Rydberg blockade on a king's graph with vacancies (22 atoms), at detuning Δ = 0.5

22 atoms sit on a square grid of spacing 1 (dots are empty):
  1  .  2  3  4  5
  6  7  8  .  9  .
 10 11  . 12 13 14
  . 15 16 17  . 18
 19 20 21  . 22  .
A radius of 1.6 blockades 45 pairs. No such pair may be doubly excited. In units of half the Rabi frequency, H = −Σ σˣᵢ − Δk on the allowed configurations, where k counts excited atoms and Δ = 0.5. Bound the lowest energy E₀.

Bounds, including those on Hψ/ψ, ⟨k⟩ and the cliques' levels, are rounded outwards (lower ones down, upper ones up). Widths come from the printed bounds.

Keeping the blockade only inside the cliques {1}, {2,3,8}, {4,5,9}, {6,7,10,11}, {12,13,17}, {14}, {15,16,20,21}, {18,22}, {19} enlarges the space, which can only lower the energy. Each clique is then a superatom whose drive grows as √size, with lowest level −(0.5 + √(0.25 + 4×4))/2 > −2.266, −(0.5 + √(0.25 + 4×3))/2 = −2, −(0.5 + √(0.25 + 4×2))/2 > −1.687 and −(0.5 + √(0.25 + 4×1))/2 > −1.281, so E₀ ≥ −2×2.266 − 3×2 − 1.687 − 3×1.281 = −16.062.

Off-diagonal elements are ≤ 0, so E₀ ≥ min Hψ/ψ for any ψ > 0 (Barta). The N(k) configurations with k excitations leave at most F(k) atoms free to be excited. Take ψ = 0.75ᵏ. Then Hψ/ψ (last column) is lowest for an excited set that leaves the most free:
k | N | such a set | its free atoms | F | −k/0.75 − 0.5k − 0.75F ≥
0 | 1 | {} | {1…22} | 22 | −16.5
1 | 22 | {1} | {2,3,4,5,8…22} | 19 | −16.09
2 | 186 | {1,2} | {4,5,9…22} | 16 | −15.67
3 | 778 | {1,10,19} | {2,3,4,5,8,9,12,13,14,16,17,18,21,22} | 14 | −16
4 | 1739 | {1,2,10,19} | {4,5,9,12,13,14,16,17,18,21,22} | 11 | −15.59
5 | 2116 | {1,10,19,21,22} | {2,3,4,5,8,9,12,13,14} | 9 | −15.92
6 | 1390 | {5,12,14,19,21,22} | {1,2,3,6,7,10,11} | 7 | −16.25
7 | 479 | {3,5,12,14,19,21,22} | {1,6,7,10,11} | 5 | −16.59
8 | 83 | {1,2,4,12,14,19,21,22} | {10,11} | 2 | −16.17
9 | 6 | {1,2,4,10,12,14,19,21,22} | {} | 0 | −16.5
So this ψ gives E₀ ≥ −16.59. From above, ψ = 0.7ᵏ weights the rows by N×0.49ᵏ ≈ 1, 10.8, 44.7, 91.5, 100, 59.8, 19.2, 3.25, 0.276, 0.00977. The unrounded weights give ⟨k⟩ ≥ 3.673, so E₀ ≤ −(0.5 + 2/0.7)⟨k⟩ ≤ −12.33.

Now let ψ be any function of k. Barta gives E₀ ≥ −16.04 if every ratio r(k) = ψ(k+1)/ψ(k) has F(k)r(k) ≤ 16.04 − 0.5k − k/r(k−1). Rounding each down:
  r(0) = 16.04/22 → 0.729
  r(1) = (16.04 − 0.5 − 1/0.729)/19 → 0.7456
  r(2) = (16.04 − 1 − 2/0.7456)/16 → 0.7723
  r(3) = (16.04 − 1.5 − 3/0.7723)/14 → 0.7611
  r(4) = (16.04 − 2 − 4/0.7611)/11 → 0.7985
  r(5) = (16.04 − 2.5 − 5/0.7985)/9 → 0.8086
  r(6) = (16.04 − 3 − 6/0.8086)/7 → 0.8028
  r(7) = (16.04 − 3.5 − 7/0.8028)/5 → 0.7641
  r(8) = (16.04 − 4 − 8/0.7641)/2 → 0.785
and finally 16.04 − 4.5 − 9/0.785 ≈ 0.075 ≥ 0. This is a tridiagonal eigenproblem with squared off-diagonals (k+1)F(k) = 22, 38, 48, 56, 55, 54, 49, 40, 18. Rayleigh's upper bound replaces F(k) by its mean (k+1)N(k+1)/N(k), giving 22, 2²×186/22 ≈ 33.8, 3²×778/186 ≈ 37.6, 4²×1739/778 ≈ 35.8, 5²×2116/1739 ≈ 30.4, 6²×1390/2116 ≈ 23.6, 7²×479/1390 ≈ 16.9, 8²×83/479 ≈ 11.1, 9²×6/83 ≈ 5.86.

Barta's and Rayleigh's bounds, each optimized separately, with parameters counted after symmetry and widths relative to the 8.6791 that driving provably gains below −4.5:
  ψ(k), from the two tridiagonal eigenvalues (9 parameters): [−16.0390, −12.3896], 42%
  a factor per excited atom (22 parameters, 0.2 s): [−14.9916, −13.1310], 21%
  × a function of k (30 parameters, 0.3 s): [−14.4589, −13.1396], 15%
  × a factor per free atom (49 parameters, 1 s): [−13.4608, −13.1751], 3.3%
  × pair factors at distance 2 in the blockade graph (104 parameters, 9 s): [−13.3247, −13.1769], 1.7%
  eigenvector (all 6800 configurations): [−13.1792, −13.1791]

Eigenvectors also give E₀ ≥ −12.0957 at Δ = 0.25 and −14.4169 at 0.75. By concavity in Δ, the ground state's ⟨k⟩ lies between 4(13.1791 − 12.0957) = 4.3336 and 4(14.4169 − 13.1791) = 4.9512.